Pairing of 8 active neutrons in the orbits above ⁴⁰Ca: quasi-spin bounds

Above a frozen core, the model keeps three levels (f7/2, p3/2, p1/2) at ε = 0, 2.1, 4 MeV, with room for Ω = 4, 2, 1 time-reversed pairs. All 8 neutrons are paired (seniority 0). With p_j pairs in level j, and S₊ = Σ S_j₊ creating a pair in any state,
H = 4.2 p₂ + 8 p₃ − G S₊S₋, G = 1.5 MeV.
Bound the lowest energy E in this sector.

Bounds are rounded outwards (lower ones down, upper ones up), and the terms that go into them to the safe side. Gaps come from the printed numbers, unless stated otherwise.

The levels are quasi-spins 2, 1, 1/2, with S_j₊S_j₋ = p_j(Ω_j − p_j + 1). The Fermi sea p = (4, 0, 0) gives E ≤ 0 − 1.5·(4·1) = −6. The total quasi-spin is ≤ 7/2, so its Casimir gives S₊S₋ ≤ 4·4 = 16 and E ≥ 0 − 1.5·16 = −24. The state φ that attains 16 fills each level to 4/7, and has energy (4/7)·16.4 − 24 ≤ −14.62.

Cauchy–Schwarz. With weights w = 0.51, 0.3, 0.19 of sum 1, S₊S₋ ≤ Σ S_j₊S_j₋/w_j, so H ≥ Σ f_j(p_j) with convex f_j:
f₁ = −(1.5/0.51) p(5 − p), increments −11.76, −5.88, 0, 5.88
f₂ = 4.2 p − (1.5/0.3) p(3 − p), increments −5.80, 4.20
f₃ = 8 p − (1.5/0.19) p(2 − p), increments 0.11
The 4 smallest increments end at 0 (next: 0.11) and give p = (3, 1, 0), so E ≥ −17.648 − 5.8 + 0 ≥ −23.45.

Schur complement. The state φ draws 4 of 7 places without replacement, so its energy variance is (4·3/6)·[99.28/7 − (16.4/7)²] ≤ 17.388. Orthogonal to φ the quasi-spin is ≤ 5/2, so S₊S₋ ≤ 3·3 and H ≥ 0 − 1.5·9 = −13.5. With φ's energy rounded down, the lower root of (−14.629 − E)(−13.5 − E) = 17.388 gives E ≥ −18.28.

Barta. No off-diagonal element of H is positive, so E is at least the least local energy Hψ/ψ of any ψ > 0. With the amplitude Π x_j^p_j on each placement of the 4 pairs, Hψ/ψ = Σ 2ε_j p_j − G[4 + (Σ p_j/x_j)(Σ (Ω_j − p_j) x_j)]. For x = 1, 0.645, 0.513, the five lowest of the 6 fillings p and the highest are
(2, 2, 0): 8.4 − 1.5·(4 + 5.101·2.513) ≥ −16.83
(1, 2, 1): 16.4 − 1.5·(4 + 6.051·3) ≥ −16.83
(4, 0, 0): 0 − 1.5·(4 + 4·1.803) ≥ −16.82
(3, 1, 0): 4.2 − 1.5·(4 + 4.5504·2.158) ≥ −16.53
(2, 1, 1): 12.2 − 1.5·(4 + 5.5·2.645) ≥ −15.63
(3, 0, 1): 8 − 1.5·(4 + 4.95·2.29) ≥ −15.01
So E ≥ −16.83.

Two-level pieces. Write H as a sum of two pieces, each with one step of the spectrum and a share of G, so that E is at least the sum of their minima. With q pairs above level k, a piece is tridiagonal in q, for two quasi-spins that Perron–Frobenius makes maximal.
k | piece | quasi-spins | q | lowest ≥
1 | 4.2 q − 0.99 S₊S₋ | 2, 3/2 | 0 to 3 | −9.915
2 | 3.8 q − 0.51 S₊S₋ | 3, 1/2 | 0 to 1 | −6.889
Piece 1 has diagonal (−3.96, −4.71, −1.5, 5.67) and off-diagonal −0.99·(√12, √24, √18). Shifted by 9.915, its pivots are 5.96, 3.23, 1.13, 0.0072 > 0.
Piece 2 has diagonal (−6.12, −2.83) and off-diagonal −0.51·(√12). Shifted by 6.889, its pivots are 0.769, 0.00022 > 0.
Summing both, E ≥ −16.81.

The projected BCS state (S₁₊ + 0.66 S₂₊ + 0.47 S₃₊)⁴|0⟩/4! has a squared norm of about 7.83, the t⁴ coefficient of (1 + t)⁴ (1 + 0.4356 t)² (1 + 0.2209 t). It has ⟨p⟩ ≈ 2.79, 0.926, 0.282 and, from unrounded values, Σ 2ε_j⟨p_j⟩ ≤ 6.14429 and ⟨S₊S₋⟩ ≥ 14.953856, so E ≤ 6.14429 − 1.5·14.953856 ≤ −16.2864. Barta's least and greatest local energies Hψ/ψ for a converged ψ > 0 (6 components, 10 ms) give −16.2909 ≤ E ≤ −16.2908, with ⟨p⟩ ≈ 2.80, 0.925, 0.277. That upper bound is a gain of 10.2908 MeV on the sea, of which this projected state misses 0.043%.

The column G = 1.5 gives the gap from each lower bound above to −16.2908, as a share of that gain. The other two use their own gains, and retuned, unrounded bounds.
method | G = 0.375 | G = 1.5 | G = 6 | time
Casimir | 755% | 75% | 14% | <1 ms
Cauchy–Schwarz | 18% | 70% | 50% | 30 ms
Schur | 635% | 19% | 0.17% | <1 ms
Barta | 78% | 5.2% | 0.26% | 10 ms
two-level pieces | 29% | 5.0% | 0.22% | 10 ms